Random isotopes in a harmonic triangular bilayer: the zero-point energy

Atoms of mass 1 on the infinite triangular bilayer (one layer directly above the other) have one displacement x each. A site has 6 in-plane bonds and 1 interlayer bond. A bond costs ½K(x_i − x_j)², with K = 1 (in-plane) and 2 (interlayer). Independently, with probability 1/5, each atom has its mass multiplied by 1/4.
Bound the quantum ground-state energy per atom, e, with ħ = 1.

Bounds and ranges, including those in percent, are rounded outwards (lower ends down, upper ends up). Gaps and other percentages come from the printed bounds.

Let ξ = 1 or 4 be the factor on an atom's inverse mass, so that ξ_k = ⟨ξᵏ⟩ = 1.6, 4, 13.6, 52, 205.6. With D the force-constant matrix in mass-weighted coordinates, e = ½ tr √D per atom. This is 1.37623 to 1.37626 if every ξ = 1, and 2.75247 to 2.75252 if every ξ = 4. It is jointly concave in the ξ's and, as a trace norm, jointly convex in their square roots. By Jensen's inequality, the uniform crystal with ξ = 1.6 gives e ≤ 1.7409, and that with ξ = 1.44 = ⟨√ξ⟩² gives e ≥ 1.6514. The latter is also the energy of two pure domains, up to rounding.

At most μ₀ = 1 mode per atom can have ω > 0. The moments μ_k = tr Dᵏ per atom are sums over closed walks on the atoms. Staying has the weight 8/m, and stepping along a bond −K/m. Using one atom j times brings a factor ξ_j:
μ₁ = 8ξ₁ = 12.8
μ₂ = 64ξ₂ + 10ξ₁² = 281.6
μ₃ = 512ξ₃ + 240ξ₁ξ₂ − 12ξ₁³ = 8450.048
μ₄ = 4096ξ₄ + 2560ξ₁ξ₃ + 1302ξ₂² − 228ξ₁²ξ₂ + 72ξ₁⁴ = 287666.7392
μ₅ = 32768ξ₅ + 25600ξ₁ξ₄ + 26480ξ₂ξ₃ − 720ξ₁²ξ₃ − 780ξ₁ξ₂² + 2400ξ₁³ξ₂ − 300ξ₁⁵ = 10298673.152

Now 2e sums ω over the modes, and μ_k sums ω²ᵏ. By Hölder's inequality, e ≤ ½√(μ₀μ₁) ≤ 1.7889 and e ≥ ½√(μ₁³/μ₂) ≥ 1.3644. Polynomials that are nonnegative for ω ≥ 0 and have no odd power beyond ω, summed over the modes, do better:
(ω − 3)²(ω − 6)²(ω² + 18ω + 99) = ω⁶ − 108ω⁴ + 6075ω² − 26244ω + 32076 ≥ 0, so 52488e ≤ 32076μ₀ + 6075μ₁ − 108μ₂ + μ₃, or e ≤ 1.6742.
ω(ω − 3)²(ω − 6)²(11ω³ + 198ω² + 1251ω + 2916) = 11ω⁸ − 1026ω⁶ + 33291ω⁴ − 539460ω² + 944784ω ≥ 0, so 1889568e ≥ 539460μ₁ − 33291μ₂ + 1026μ₃ − 11μ₄, or e ≥ 1.6065.

Such polynomials with n double roots need the moments up to μ_2n, and the best roots are Gauss nodes. The moments are exact, from an expansion in the fluctuations of ξ with the listed number of terms.
n | μ_2n/μ_(2n−1) | terms | e ≥ | e ≤ | gap/upper bound | seconds from n − 1 to n
2 | 34.0 | 589 | 1.6067 | 1.6715 | 3.9% | 0.004
3 | 36.7 | 5291 | 1.6328 | 1.6619 | 1.8% | 0.01
4 | 38.0 | 43440 | 1.6436 | 1.6572 | 0.82% | 0.08
5 | 39.0 | 340794 | 1.6482 | 1.6559 | 0.47% | 0.6
6 | 39.8 | 2612728 | 1.6499 | 1.6550 | 0.31% | 6
The moments haven't caught up with the lower bound from uniform crystals, and 1.6514 ≤ e ≤ 1.6550.

The random mixture lies at most 0.22% above two pure domains. At other probabilities, with n = 5 or the domains for the lower bound:
probability | μ₁ | μ₂ | e ≥ | e ≤ | excess over domains
0.1 | 10.4 | 176.9 | 1.5138 (domains) | 1.5170 | at most 0.21%
0.25 | 14 | 334.625 | 1.7202 (domains) | 1.7251 | at most 0.28%
0.5 | 20 | 606.5 | 2.0643 (domains) | 2.0700 | at most 0.28%
0.75 | 26 | 889.625 | 2.4084 (domains) | 2.4130 | at most 0.20%
0.9 | 29.6 | 1064.9 | 2.61484 (domains) | 2.61755 | at most 0.11%